A Jastrow factor for the transverse-field Ising model on a graph of eight sites and nine bonds

Each site has a spin ½ with Pauli matrices X, Y, Z, and a string is a product of these. Enclose the lowest eigenvalue E₀ of
  (a) H = −Z₁Z₂ − Z₂Z₃ − Z₂Z₄ − Z₃Z₅ − Z₄Z₅ − Z₄Z₆ − Z₅Z₇ − Z₆Z₇ − Z₆Z₈ − 3X₁ − 3X₂ − 3X₃ − 3X₄ − 3X₅ − 3X₆ − 3X₇ − 3X₈
  (b) H = −2Z₁Z₂ − 2Z₂Z₃ − 2Z₂Z₄ − 2Z₃Z₅ − 2Z₄Z₅ − 2Z₄Z₆ − 2Z₅Z₇ − 2Z₆Z₇ − 2Z₆Z₈ − 5X₁ − 5X₂ − 5X₃ − 5X₄ − 5X₅ − 5X₆ − 5X₇ − 5X₈

Bounds are rounded outwards (lower ones down, upper ones up). Percentages come from the rounded numbers as printed.

(a) Call a bond broken if its ZZ term is positive, and let ψ be the product of a factor x for each broken bond. No off-diagonal element of H is positive, so the least value of Hψ/ψ is a lower bound (Barta). Flipping a spin multiplies ψ by x for each of its bonds that breaks, and by 1/x for each that heals. Divide the size of each ZZ coupling into shares for its first and second site. Then Hψ/ψ is a sum over sites of a field term, the coefficient of X times those factors, and a bond term, the shares of the broken bonds minus those of the others. Each site can be minimized separately. Take
bond | x | shares of its two sites
1–2 | 4/5 | 1/2, 1/2
2–3 | 6/7 | 1/2, 1/2
2–4 | 7/8 | 3/4, 1/4
3–5 | 4/5 | 1/2, 1/2
4–5 | 7/8 | 1/2, 1/2
4–6 | 7/8 | 1/2, 1/2
5–7 | 4/5 | 1/2, 1/2
6–7 | 6/7 | 1/2, 1/2
6–8 | 4/5 | 1/2, 1/2
Each line names a site's bonds, and gives its field term plus its bond term for every pattern, in binary order with 1 for broken (00, 01, 10, 11 for two bonds):
  sites 1 (1–2) and 8 (6–8), x = (4/5), shares (1/2): −12/5 − 1/2, −15/4 + 1/2; least −13/4
  site 2 (1–2, 2–3, 2–4), x = (4/5, 6/7, 7/8), shares (1/2, 1/2, 3/4): −9/5 − 7/4, −576/245 − 1/4, −49/20 − 3/4, −16/5 + 3/4, −45/16 − 3/4, −180/49 + 3/4, −245/64 + 1/4, −5 + 7/4; least −229/64
  site 3 (2–3, 3–5), x = (6/7, 4/5), shares (1/2, 1/2): −72/35 − 1, −45/14, −14/5, −35/8 + 1; least −27/8
  site 4 (2–4, 4–5, 4–6), x = (7/8, 7/8, 7/8), shares (1/4, 1/2, 1/2): −1029/512 − 5/4, −21/8 − 1/4, −21/8 − 1/4, −24/7 + 3/4, −21/8 − 3/4, −24/7 + 1/4, −24/7 + 1/4, −1536/343 + 5/4; least −27/8
  site 5 (3–5, 4–5, 5–7), x = (4/5, 7/8, 4/5), shares (1/2, 1/2, 1/2): −42/25 − 3/2, −21/8 − 1/2, −384/175 − 1/2, −24/7 + 1/2, −21/8 − 1/2, −525/128 + 1/2, −24/7 + 1/2, −75/14 + 3/2; least −27/7
  site 6 (4–6, 6–7, 6–8), x = (7/8, 6/7, 4/5), shares (1/2, 1/2, 1/2): −9/5 − 3/2, −45/16 − 1/2, −49/20 − 1/2, −245/64 + 1/2, −576/245 − 1/2, −180/49 + 1/2, −16/5 + 1/2, −5 + 3/2; least −7/2
  site 7 (5–7, 6–7), x = (4/5, 6/7), shares (1/2, 1/2): −72/35 − 1, −14/5, −45/14, −35/8 + 1; least −27/8
So E₀ ≥ −13/4 − 229/64 − 27/8 − 27/8 − 27/7 − 7/2 − 27/8 − 13/4 ≥ −27.5603.

For an upper bound, take these blocks side by side (unnormalized, with Z = 1 on ↑):
  6|↑↑↑⟩ + 5|↑↑↓⟩ + 4|↑↓↑⟩ + 5|↑↓↓⟩ + 5|↓↑↑⟩ + 4|↓↑↓⟩ + 5|↓↓↑⟩ + 6|↓↓↓⟩ on sites 1, 2 and 3, with ⟨X₁⟩ = ⟨X₃⟩ = 50/51, ⟨X₂⟩ = 49/51, ⟨Z₂⟩ = ⟨Z₃⟩ = 0, ⟨Z₁Z₂⟩ = ⟨Z₂Z₃⟩ = 10/51
  5|↑↑⟩ + 4|↑↓⟩ + 4|↓↑⟩ + 5|↓↓⟩ on sites 4 and 5, with ⟨X₄⟩ = ⟨X₅⟩ = 40/41, ⟨Z₄⟩ = ⟨Z₅⟩ = 0, ⟨Z₄Z₅⟩ = 9/41
  6|↑↑↑⟩ + 5|↑↑↓⟩ + 5|↑↓↑⟩ + 4|↑↓↓⟩ + 4|↓↑↑⟩ + 5|↓↑↓⟩ + 5|↓↓↑⟩ + 6|↓↓↓⟩ on sites 6, 7 and 8, with ⟨X₆⟩ = 49/51, ⟨Z₆⟩ = ⟨Z₇⟩ = 0, ⟨X₇⟩ = ⟨X₈⟩ = 50/51, ⟨Z₆Z₇⟩ = ⟨Z₆Z₈⟩ = 10/51
A term's mean is the product of its parts' means in the blocks. This gives ⟨H⟩ = −10/51 − 10/51 − 9/41 − 10/51 − 10/51 − 3·(50/51) − 3·(49/51) − 3·(50/51) − 3·(40/41) − 3·(40/41) − 3·(49/51) − 3·(50/51) − 3·(50/51) ≤ −24.3868.

Hence −27.5603 ≤ E₀ ≤ −24.3868, a gap of 13% of the trial energy's depth below the spectrum's mean (at 0). Numerically (uncertified) E₀ ≈ −24.7866, so the lower bound has 87% of the slack.

(b) Take
bond | x | shares of its two sites
1–2 | 4/5 | 1, 1
2–3 | 4/5 | 3/4, 5/4
2–4 | 6/7 | 5/4, 3/4
3–5 | 4/5 | 1, 1
4–5 | 6/7 | 3/4, 5/4
4–6 | 6/7 | 3/4, 5/4
5–7 | 4/5 | 3/4, 5/4
6–7 | 4/5 | 1, 1
6–8 | 4/5 | 1, 1
The site terms are
  sites 1 (1–2) and 8 (6–8), x = (4/5), shares (1): −4 − 1, −25/4 + 1; least −21/4
  site 2 (1–2, 2–3, 2–4), x = (4/5, 4/5, 6/7), shares (1, 3/4, 5/4): −96/35 − 3, −56/15 − 1/2, −30/7 − 3/2, −35/6 + 1, −30/7 − 1, −35/6 + 3/2, −375/56 + 1/2, −875/96 + 3; least −347/56
  sites 3 (2–3, 3–5) and 7 (5–7, 6–7), x = (4/5, 4/5), shares (5/4, 1): −16/5 − 9/4, −5 − 1/4, −5 + 1/4, −125/16 + 9/4; least −89/16
  site 4 (2–4, 4–5, 4–6), x = (6/7, 6/7, 6/7), shares (3/4, 3/4, 3/4): −1080/343 − 9/4, −30/7 − 3/4, −30/7 − 3/4, −35/6 + 3/4, −30/7 − 3/4, −35/6 + 3/4, −35/6 + 3/4, −1715/216 + 9/4; least −1229/216
  site 5 (3–5, 4–5, 5–7), x = (4/5, 6/7, 4/5), shares (1, 5/4, 3/4): −96/35 − 3, −30/7 − 3/2, −56/15 − 1/2, −35/6 + 1, −30/7 − 1, −375/56 + 1/2, −35/6 + 3/2, −875/96 + 3; least −347/56
  site 6 (4–6, 6–7, 6–8), x = (6/7, 4/5, 4/5), shares (5/4, 1, 1): −96/35 − 13/4, −30/7 − 5/4, −30/7 − 5/4, −375/56 + 3/4, −56/15 − 3/4, −35/6 + 5/4, −35/6 + 5/4, −875/96 + 13/4; least −839/140
So E₀ ≥ −21/4 − 347/56 − 89/16 − 1229/216 − 347/56 − 839/140 − 89/16 − 21/4 ≥ −45.7006.

For an upper bound, take these blocks side by side:
  6|↑↑↑⟩ + 5|↑↑↓⟩ + 4|↑↓↑⟩ + 5|↑↓↓⟩ + 5|↓↑↑⟩ + 4|↓↑↓⟩ + 5|↓↓↑⟩ + 6|↓↓↓⟩ on sites 1, 2 and 3, with ⟨X₁⟩ = ⟨X₃⟩ = 50/51, ⟨X₂⟩ = 49/51, ⟨Z₂⟩ = ⟨Z₃⟩ = 0, ⟨Z₁Z₂⟩ = ⟨Z₂Z₃⟩ = 10/51
  5|↑↑⟩ + 4|↑↓⟩ + 4|↓↑⟩ + 5|↓↓⟩ on sites 4 and 5, with ⟨X₄⟩ = ⟨X₅⟩ = 40/41, ⟨Z₄⟩ = ⟨Z₅⟩ = 0, ⟨Z₄Z₅⟩ = 9/41
  6|↑↑↑⟩ + 5|↑↑↓⟩ + 5|↑↓↑⟩ + 4|↑↓↓⟩ + 4|↓↑↑⟩ + 5|↓↑↓⟩ + 5|↓↓↑⟩ + 6|↓↓↓⟩ on sites 6, 7 and 8, with ⟨X₆⟩ = 49/51, ⟨Z₆⟩ = ⟨Z₇⟩ = 0, ⟨X₇⟩ = ⟨X₈⟩ = 50/51, ⟨Z₆Z₇⟩ = ⟨Z₆Z₈⟩ = 10/51
This gives ⟨H⟩ = −2·(10/51) − 2·(10/51) − 2·(9/41) − 2·(10/51) − 2·(10/51) − 5·(50/51) − 5·(49/51) − 5·(50/51) − 5·(40/41) − 5·(40/41) − 5·(49/51) − 5·(50/51) − 5·(50/51) ≤ −40.9794.

Hence −45.7006 ≤ E₀ ≤ −40.9794, a gap of 12% of the trial energy's depth below the spectrum's mean (at 0). Numerically E₀ ≈ −41.9299, so the lower bound has 80% of the slack.